Anderson's cluster bound for the quantum Blume–Capel model on the infinite triangular lattice

Each site is bonded to its six nearest neighbours. For spins 1, H = Σ J SᵢᶻSⱼᶻ + Σ D (Sᵢᶻ)² − Σ h Sᵢˣ. Enclose the ground-state energy per site, e₀, for
  (a) J = −1; D = 2; h = 8
  (b) J = −1; D = 6; h = 9
  (c) J = −1; D = 1; h = 2

Bounds are rounded outwards (lower ones down, upper ones up). Percentages come from the rounded numbers as printed.

(a) The lattice contains a triangle, with bonds 1–2, 1–3, 2–3. Let K be the same model on this cluster, with J = −3; D = 2; h = 8. Its couplings total ΣJ = −9, ΣD = 6, Σh = 24, which is what H has for 3 sites, counting half of each bond at a site. The lattice's symmetries reach every site and every bond, so all copies of K add up to a multiple of H. Hence e₀ is at least K's lowest level divided by that number of sites.

To avoid roots, write each coefficient as ψ times √2 for every site with Sᶻ = 0. No off-diagonal element is positive, so by Perron–Frobenius some ground state is nonnegative and has every symmetry. Up to the site permutations (1 2 3) and (1 2), and flipping all spins, the amplitudes (with their weights) are ψ₁ on ↑↑↑ (2), ψ₂ on ↑↑0 (12), ψ₃ on ↑↑↓ (6), ψ₄ on ↑00 (24), ψ₅ on ↑0↓ (12), ψ₆ on 000 (8). The weight w counts the configurations that share an amplitude, times 2 for each site with Sᶻ = 0. K is symmetric for the squared norm Σ wψ², and ⟨K⟩ = Σ wψ(Kψ)/Σ wψ². On the amplitudes, K acts as
  (Kψ)₁ = −3ψ₁ − 24ψ₂
  (Kψ)₂ = −4ψ₁ + ψ₂ − 4ψ₃ − 16ψ₄
  (Kψ)₃ = −8ψ₂ + 9ψ₃ − 16ψ₅
  (Kψ)₄ = −8ψ₂ + 2ψ₄ − 8ψ₅ − 8ψ₆
  (Kψ)₅ = −8ψ₃ − 16ψ₄ + 7ψ₅
  (Kψ)₆ = −24ψ₄
For any positive ψ, the lowest level is a weighted average of the entry-by-entry ratios Kψ/ψ, as the overlap of ψ with that nonnegative ground state shows. So the least ratio is a lower bound (Barta). ψ = (74, 57, 36, 53, 40, 59) gives Kψ = (−1590, −1231, −772, −1142, −856, −1272), so e₀ ≥ (−1231/57)/3 = −1231/171 ≥ −7.1989.

For an upper bound, give every site the unnormalized amplitudes (4, 4√2, 3) on ↑, 0, ↓, with ⟨Sᶻ⟩ = 7/57, ⟨(Sᶻ)²⟩ = 25/57 and ⟨Sˣ⟩ = 56/57. With 3 bonds per site, e₀ ≤ −3·(7/57)·(7/57) + 2·(25/57) − 8·(56/57) = −2537/361 ≤ −7.0277.

Hence −7.1989 ≤ e₀ ≤ −7.0277, a gap of 2.0% of the trial energy's depth below the spectrum's mean (at 4/3).

(b) The lattice contains a triangle, with bonds 1–2, 1–3, 2–3. Let K be the same model on this cluster, with J = −1; D = 2; h = 3. Its couplings total ΣJ = −3, ΣD = 6, Σh = 9, which is what H has for 1 site.

Now
  (Kψ)₁ = 3ψ₁ − 9ψ₂
  (Kψ)₂ = −(3/2)ψ₁ + 3ψ₂ − (3/2)ψ₃ − 6ψ₄
  (Kψ)₃ = −3ψ₂ + 7ψ₃ − 6ψ₅
  (Kψ)₄ = −3ψ₂ + 2ψ₄ − 3ψ₅ − 3ψ₆
  (Kψ)₅ = −3ψ₃ − 6ψ₄ + 5ψ₅
  (Kψ)₆ = −9ψ₄
ψ = (47, 49, 28, 59, 38, 81) gives Kψ = (−300, −639/2, −179, −386, −248, −531), so e₀ ≥ (−59/9)/1 = −59/9 ≥ −6.5556.

For an upper bound, give every site the unnormalized amplitudes (3, 4√2, 3) on ↑, 0, ↓, with ⟨Sᶻ⟩ = 0, ⟨(Sᶻ)²⟩ = 9/25 and ⟨Sˣ⟩ = 24/25. With 3 bonds per site, e₀ ≤ 6·(9/25) − 9·(24/25) = −6.48.

Hence −6.5556 ≤ e₀ ≤ −6.48, a gap of 0.72% of the trial energy's depth below the spectrum's mean (at 4).

(c) The lattice contains a triangle, with bonds 1–2, 1–3, 2–3. Let K be the same model on this cluster, with J = −3; D = 1; h = 2. Its couplings total ΣJ = −9, ΣD = 3, Σh = 6, which is what H has for 3 sites.

Now
  (Kψ)₁ = −6ψ₁ − 6ψ₂
  (Kψ)₂ = −ψ₁ − ψ₂ − ψ₃ − 4ψ₄
  (Kψ)₃ = −2ψ₂ + 6ψ₃ − 4ψ₅
  (Kψ)₄ = −2ψ₂ + ψ₄ − 2ψ₅ − 2ψ₆
  (Kψ)₅ = −2ψ₃ − 4ψ₄ + 5ψ₅
  (Kψ)₆ = −6ψ₄
ψ = (93, 20, 4, 7, 3, 6) gives Kψ = (−678, −145, −28, −51, −21, −42), so e₀ ≥ (−226/31)/3 = −226/93 ≥ −2.4302.

For an upper bound, give every site the unnormalized amplitudes (5, √2, 0) on ↑, 0, ↓, with ⟨Sᶻ⟩ = 25/27, ⟨(Sᶻ)²⟩ = 25/27 and ⟨Sˣ⟩ = 10/27. With 3 bonds per site, e₀ ≤ −3·(25/27)·(25/27) + 25/27 − 2·(10/27) = −580/243 ≤ −2.3868.

Hence −2.4302 ≤ e₀ ≤ −2.3868, a gap of 1.4% of the trial energy's depth below the spectrum's mean (at 2/3).